An exciton in a dielectric quantum well

Both carriers lie in the midplane of a slab of width L = 4, with 7/3 times its surroundings' permittivity, so v = 1/r + 2Σ 0.4ⁿ/√(r² + 16n²) over n ≥ 1. In excitonic units the relative motion in the continuum plane has H = −½∇² + V, with V = −v. Enclose E, the lowest level with angular momentum m = 3.

Bounds are rounded outwards (lower ones down, upper ones up), and coefficients so as to lower each tangent and raise the parabola. Gaps and percentages come from the printed numbers.

On radial functions, with measure r dr, H = −½(d²/dr² + (1/r)d/dr) + 4.5/r² + V. Near 0, v ≈ 1/r + 0.2554, and far out v ≈ (7/3)/r − (1120/27)/r³. Since V ≥ −(7/3)/r, the Coulomb level with no nodes, n = 7/2, gives E ≥ −(7/3)²/(2·3.5²) = −2/9. V is convex in 1/r, so it lies above its tangent at r = 7.4, −0.0477 − 1.669/r. Hence E ≥ −0.0477 − 1.669²/(2·3.5²) ≥ −0.1614. V is concave in r², so it lies below the parabola −0.3305 + 0.001221r² that touches at r = 9. Its frequency is ω = √0.002442, so E ≤ −0.3305 + 4ω ≤ −0.1328.

The positive function ψ = r³ (r + 4)^(1.08) exp(−0.56r) has
  Hψ/ψ = V − 0.1568 + 1.015/r + 1.5498/(r + 4) − 0.0432/(r + 4)².
Interval arithmetic shows that this exceeds −0.158 everywhere, so by Barta's theorem E does too.
Some values, each from the unrounded v:
r | r·v | V | tangent | parabola | Hψ/ψ
0.3 | 1.08 | −3.59 | −5.61 | −0.330 | −0.00354
0.8 | 1.20 | −1.50 | −2.13 | −0.330 | −0.0684
2 | 1.47 | −0.733 | −0.882 | −0.326 | −0.125
4 | 1.77 | −0.442 | −0.465 | −0.311 | −0.152
6 | 1.94 | −0.324 | −0.326 | −0.287 | −0.157
8 | 2.05 | −0.256 | −0.256 | −0.252 | −0.157
10 | 2.12 | −0.212 | −0.215 | −0.208 | −0.156
20 | 2.25 | −0.113 | −0.131 | 0.158 | −0.154
40 | 2.31 | −0.0577 | −0.0894 | 1.62 | −0.154

Temple's E ≥ ⟨H⟩ − variance/(ρ − ⟨H⟩) needs a floor ρ under all but one level of m = 3. The tangent at r = 11, with n = 9/2, gives −0.0233 − 1.886²/(2·4.5²) ≥ −0.1112. That is used as ρ. The trial φ = r³ (1 + (48/175)r)exp(−0.56r) has Hφ = r³ (1138/4375 − 0.043008r)exp(−0.56r) + (V + 1/r)φ, so ⟨H⟩ ≈ 0.1117 − 0.2677 = −0.1560, the first term being kinetic, with variance 8.10e-6. Subtracting 8.10e-6/0.0448 gives E ≥ −0.1562.

Lehmann's and Ritz's bounds from r³ (1 + (α − 2/7)r)exp(−αr), with a geometric sequence of α chosen afresh in each row. The moments (uncertified) are Ritz's, and the variance is that of the mixture with the highest Temple bound. Gaps are relative to the binding at the best upper bound.
functions | first α | ratio | ⟨r⟩ | ⟨v⟩ | variance | lower | upper | gap/binding | seconds, given the α
1 | 0.56 | – | 8.36 | 0.268 | 8.1e-6 | −0.15618 | −0.15599 | 0.0012 | 0.006
2 | 0.46 | 1.2 | 8.43 | 0.266 | 6.4e-6 | −0.156096 | −0.156014 | 5.3e-4 | 0.007
3 | 0.54 | 1.2 | 8.44 | 0.265 | 1.3e-7 | −0.1560298 | −0.1560282 | 1.0e-5 | 0.007
5 | 0.4 | 1.2 | 8.43 | 0.265 | 5.2e-9 | −0.15602916 | −0.15602905 | 7.0e-7 | 0.01

So −0.15602916 ≤ E ≤ −0.15602905. Half of the variance comes from r < 3.0 with one function, and from r < 14 with 5. Relative to the binding energy, the earlier lower bounds fall short of the best upper one by 42% (Coulomb), 3.4% (tangent) and 1.3% (Barta).

Some low levels:
m, level | tangent | parabola | lower | upper
0, 1 | −2.26 | −0.748 | −2.25307 | −2.25306
1, 1 | −0.4525 | −0.325 | −0.43828 | −0.43827
0, 2 | −0.4525 | −0.1986 | −0.42877 | −0.42876
2, 1 | −0.2504 | −0.1986 | −0.24000 | −0.23999
1, 2 | −0.2504 | −0.1328 | −0.22291 | −0.22290
0, 3 | −0.2504 | −0.0936 | −0.21663 | −0.21662
So 2p lies at least 0.0095 below 2s, with which 1/r makes it degenerate. The first two s levels' upper bounds give binding energies in the ratio 5.3, against 9 for 1/r.